Two-electron density-matrix bounds for GeSe at 2.6 Å, (10e, 8o)

The bond is stretched from 2.14 to 2.6 Å. H is the Coulomb Hamiltonian of 10 electrons in the 8 natural orbitals of a ¹A₁ CASSCF/cc-pVDZ solution, with 28 inner orbitals (14 a₁, 2 a₂, 6 b₁, 6 b₂) kept full. This finite model is defined by its integrals in double precision, and its lower bounds say nothing about the continuum.

Orbitals (C2v labels; main atomic weights):
1 (a₁): Se 4sσ
2 (a₁): Ge 4sσ
3 (a₁): σ; Se 4p 59%, Ge 4p 37%
4 (b₁), 5 (b₂): π; Se 4p 77%, Ge 4p 23%
6 (b₁), 7 (b₂): π*; Ge 4p 76%, Se 4p 23%
8 (a₁): σ*; Ge 4p 57%, Se 4p 31%

The determinant Φ with occupations |22222000⟩ lies at −4475.1159 hartree. E is H's lowest singlet eigenvalue, in millihartree (mEh) from there, and −E will be called the correlation energy. How closely does each positivity condition bound E, and what does it forbid?

Energy bounds are rounded outwards (lower ones down, upper ones up). The gaps and percentages that follow come from the printed numbers, and are rounded down where marked ≥.

⟨H⟩ is linear in the one- and two-electron density matrices (the moments), so its minimum under conditions that every state obeys is a lower bound, here certified in interval arithmetic. The minimizing moments are called the optimum. With annihilators a, occupations n = a†a and their total N, ⟨B†B⟩ ≥ 0 for any linear combination B of monomials aa (D), a†a† (Q) or a†a (G). For aaa (T1) or a†aa (T2), the three-electron terms cancel in ⟨B†B + BB†⟩ ≥ 0. The moments are spin-invariant, and obey the sum rules ⟨X(N − 10)⟩ = ⟨XS_z⟩ = 0 for X = 1 or a†a. So the 10 electrons form 15 singlet and 30 triplet pairs, and the 6 holes 6 and 9. The 352 distinct moments fill blocks of these sizes.
operators | A₁ | A₂ | B₁ | B₂
D, Q, spin 0 | 16 | 4 | 8 | 8
D, Q, spin 1 | 8 | 4 | 8 | 8
G, spin 0 | 24 | 8 | 16 | 16
G, spin 1 | 24 | 8 | 16 | 16
T1, spin 1/2 | 52 | 32 | 42 | 42
T1, spin 3/2 | 12 | 16 | 14 | 14
T2, spin 1/2 | 160 | 96 | 128 | 128
T2, spin 3/2 | 64 | 48 | 56 | 56

H couples Φ by V = 120 mEh to a function with occupations |22211110⟩ that lies Δ = 480 above it, so those two alone reach about Δ/2 − √(V² + Δ²/4) = −28. Full CI (328 ¹A₁ functions) gives a state Ψ with the leading weights |22222000⟩ 0.848, |22211110⟩ 0.030, |22202200⟩ 0.023, |22220020⟩ 0.023, |22112101⟩ 0.016, |22121011⟩ 0.016 and occupations 1.998, 1.975, 1.933, 1.884, 1.884, 0.128, 0.128, 0.072. Ψ proves E ≤ −104.329 and is numerically exact, so a lower bound's gap to that is its own slack. Among cheaper upper bounds, CISD (44 functions) gives −86.8, CISDT (127 functions) gives −96.5 and CISDTQ (251 functions) gives −101.7.

In the ladder, Pauli caps each spin orbital at one electron. An eigenvalue is the least value of a condition's mean square over B with coefficients of norm 1, and the last column has those below −10⁻⁵ of the next two conditions, at each optimum.
conditions | E ≥ | gap | gap over −E | seconds | eigenvalues
D | −6196 | 6091.671 | 5839% | 0.05 | Q −3.9, G −20
D+Pauli | −3864 | 3759.671 | 3604% | 0.06 | Q −1.0, G −7.1
DQ | −637 | 532.671 | 511% | 0.07 | G −1.8, T1 −0.44
DG | −156.0 | 51.671 | 50% | 0.1 | Q −0.16, T1 −0.12
DQG | −115.34 | 11.011 | 11% | 0.1 | T1 −0.015, T2 −0.024
DQG+T1 | −111.65 | 7.321 | 7.0% | 0.3 | T2 −0.0088
DQG+T2 | −105.586 | 1.257 | 1.2% | 1.5 | –
DQG+T1+T2 | −105.586 | 1.257 | 1.2% | 1.9 | –

D alone lets orbital 2 [Ge 4sσ] hold 4.82 electrons, and Pauli closes 38% of the D gap.

The D+Pauli optimum violates Q, for example on orbital 2 [Ge 4sσ]. For B = a†₂↑a†₂↓, B†B = (1−n₂↑)(1−n₂↓) = 1 − n₂↑ − n₂↓ + n₂↑n₂↓ has the mean 0.012 in Ψ, but −0.868 in that optimum. In all, Q closes 86% of the D+Pauli gap. Imposing this inequality alone gives E ≥ −3760, or 3.2% of the gain from Q.

The DQ optimum violates G, for example on orbitals 4, 5 [π] and 6, 7 [π*]. Take B₁ = a†₆↑a₅↓ and B₂ = a†₄↑a₇↓.
rounded mean of | Ψ | DQ
B₁†B₁ = n₅↓(1−n₆↑) = n₅↓ − n₅↓n₆↑ | 0.894 | 0.448
B₂†B₂ = (1−n₄↑)n₇↓ = n₇↓ − n₄↑n₇↓ | 0.016 | 0.110
B₁†B₂ = a†₅↓a₆↑a†₄↑a₇↓ = −a†₄↑a†₅↓a₇↓a₆↑ | −0.098 | −0.351
In the last column the cross term's size exceeds the Cauchy–Schwarz limit √(0.448×0.110) = 0.222. For B = B₁ + B₂, ⟨B†B⟩ = 0.448 + 0.110 − 2×0.351 = −0.144, against 0.714 in Ψ. In all, G closes 98% of the DQ gap. Imposing this 2×2 block alone gains next to nothing. All of G on these 4 orbitals gives E ≥ −500, or 26% of the gain from G.

The DG optimum violates Q, for example on orbitals 4, 5 [π]. Take B₁ = a†₄↑a†₄↓ and B₂ = a†₅↑a†₅↓.
rounded mean of | Ψ | DG
B₁†B₁ = (1−n₄↑)(1−n₄↓) = 1 − n₄↑ − n₄↓ + n₄↑n₄↓ | 0.030 | 0.022
B₂†B₂ = (1−n₅↑)(1−n₅↓) = 1 − n₅↑ − n₅↓ + n₅↑n₅↓ | 0.030 | 0.022
B₁†B₂ = a₄↓a₄↑a†₅↑a†₅↓ = a†₅↑a†₅↓a₄↓a₄↑ | 0.004 | −0.071
In the last column the cross term's size exceeds the Cauchy–Schwarz limit √(0.022×0.022) = 0.022. For B = B₁ + B₂, ⟨B†B⟩ = 0.022 + 0.022 − 2×0.071 = −0.098, against 0.068 in Ψ. In all, Q closes 79% of the DG gap. Imposing this 2×2 block alone gives E ≥ −155.5, or 1.2% of the gain from Q. All of Q on these 2 orbitals gives E ≥ −154.5, or 3.7% of that gain.

The DQG optimum violates T1, for example on orbitals 2 [Ge 4sσ], 3 [σ] and 8 [σ*]. For B = a₈↑a₃↑a₂↓ (braces are anticommutators), {B†, B} = n₂↓n₃↑n₈↑ + (1−n₂↓)(1−n₃↑)(1−n₈↑) = 1 − n₂↓ − n₃↑ − n₈↑ + n₂↓n₃↑ + n₂↓n₈↑ + n₃↑n₈↑ has the mean 0.003 in Ψ, but −0.003 in that optimum. In all, T1 closes 34% of the DQG gap. Imposing this inequality alone gives E ≥ −115.21, or 3.5% of the gain from T1. All of T1 on these 3 orbitals gives E ≥ −114.94, or 11% of that gain.

The DQG optimum violates T2, for example on orbitals 2 [Ge 4sσ] and 4, 5 [π]. Take B₁ = a†₅↓a₄↑a₂↑, B₂ = a†₄↓a₅↑a₂↑ and B₃ = a†₂↓a₅↑a₄↑.
rounded mean of | Ψ | DQG
{B₁†, B₁} = n₂↑n₄↑(1−n₅↓) + (1−n₂↑)(1−n₄↑)n₅↓ = n₅↓ + n₂↑n₄↑ − n₂↑n₅↓ − n₄↑n₅↓ | 0.040 | 0.044
{B₂†, B₂} = n₂↑(1−n₄↓)n₅↑ + (1−n₂↑)n₄↓(1−n₅↑) | 0.040 | 0.044
{B₃†, B₃} = (1−n₂↓)n₄↑n₅↑ + n₂↓(1−n₄↑)(1−n₅↑) | 0.020 | 0.004
{B₁†, B₂} = −[n₂↑ + (1−n₂↑)]a†₄↑a†₄↓a₅↓a₅↑ = −a†₄↑a†₄↓a₅↓a₅↑ | −0.004 | 0.000
{B₁†, B₃} = [n₄↑ + (1−n₄↑)]a†₂↑a†₂↓a₅↓a₅↑ = a†₂↑a†₂↓a₅↓a₅↑ | 0.010 | 0.016
{B₂†, B₃} = −[n₅↑ + (1−n₅↑)]a†₂↑a†₂↓a₄↓a₄↑ = −a†₂↑a†₂↓a₄↓a₄↑ | −0.010 | −0.016
For B = B₁ − B₂ − 3B₃, the last column gives ⟨B†B + BB†⟩ = 0.044 + 0.044 + 9×0.004 − 2×0.000 − 6×0.016 − 6×0.016 = −0.068, against 0.148 in Ψ. In all, T2 closes 89% of the DQG gap. Imposing this 3×3 block alone gives E ≥ −115.23, or 1.1% of the gain from T2. All of T2 on these 3 orbitals gives E ≥ −115.19, or 1.5% of that gain.

The DQG+T1 optimum violates T2, for example on orbitals 2 [Ge 4sσ] and 8 [σ*]. Take B₁ = n₂↑a₈↑, B₂ = n₂↓a₈↑ and B₃ = a†₂↓a₈↓a₂↑.
rounded mean of | Ψ | DQG+T1
{B₁†, B₁} = n₂↑n₈↑ + n₂↑(1−n₈↑) = n₂↑ | 0.9873 | 0.9844
{B₂†, B₂} = n₂↓n₈↑ + n₂↓(1−n₈↑) | 0.9873 | 0.9844
{B₃†, B₃} = n₂↑(1−n₂↓)n₈↓ + (1−n₂↑)n₂↓(1−n₈↓) | 0.0011 | −0.0004
{B₁†, B₂} = n₂↑n₂↓n₈↑ + n₂↑n₂↓(1−n₈↑) = n₂↑n₂↓ | 0.9861 | 0.9837
{B₁†, B₃} = −a†₂↓a₈↓a₂↑a†₂↑a†₈↑a₂↑ = a†₂↓a†₈↑a₈↓a₂↑ | 0.0000 | 0.0011
{B₂†, B₃} = −a†₂↓a†₈↑a₂↓a†₂↓a₈↓a₂↑ = −a†₂↓a†₈↑a₈↓a₂↑ | 0.0000 | −0.0011
The last column's −0.0004 for B₃ is already impossible, and the cross terms make it worse. For B = B₁ − B₂ − 2B₃, ⟨B†B + BB†⟩ = 0.9844 + 0.9844 − 4×0.0004 − 2×0.9837 − 4×0.0011 − 4×0.0011 = −0.0090, against 0.0068 in Ψ. In all, T2 closes 83% of the DQG+T1 gap. Imposing this 3×3 block alone gives E ≥ −111.61, or 0.7% of the gain from T2. All of T2 on these 2 orbitals gives E ≥ −111.61, or 0.7% of that gain.

The optima's moments, here and above, are uncertified. In this selection, n with no arrow counts both spins, and S is an orbital's spin.
rounded mean of | Ψ | DQG+T1+T2 | DQG+T1 | DQG | DQ
n₁ | 1.998 | 1.997 | 1.996 | 1.996 | 1.991
n₂ | 1.975 | 1.974 | 1.969 | 1.958 | 1.917
n₃ | 1.933 | 1.930 | 1.921 | 1.919 | 1.424
n₄, n₅ | 1.884 | 1.878 | 1.865 | 1.865 | 1.343
n₆, n₇ | 0.128 | 0.134 | 0.151 | 0.156 | 0.667
n₈ | 0.072 | 0.075 | 0.083 | 0.085 | 0.649
a†₆↑a†₆↓a₄↓a₄↑ | −0.148 | −0.151 | −0.167 | −0.171 | −0.314
a†₈↑a†₈↓a₃↓a₃↑ | −0.102 | −0.109 | −0.113 | −0.128 | −0.474
a†₆↑a†₆↓a₂↓a₂↑ | −0.064 | −0.065 | −0.071 | −0.080 | −0.037
S₄·S₆ | −0.034 | −0.033 | −0.034 | −0.029 | −0.084
S₃·S₈ | −0.025 | −0.024 | −0.027 | −0.025 | 0.005

So −105.586 ≤ E ≤ −104.329. CISD provably holds at least 86.8/115.34 ≥ 75.2% of the correlation energy by DQG, and 86.8/105.586 ≥ 82.2% by DQG+T1+T2.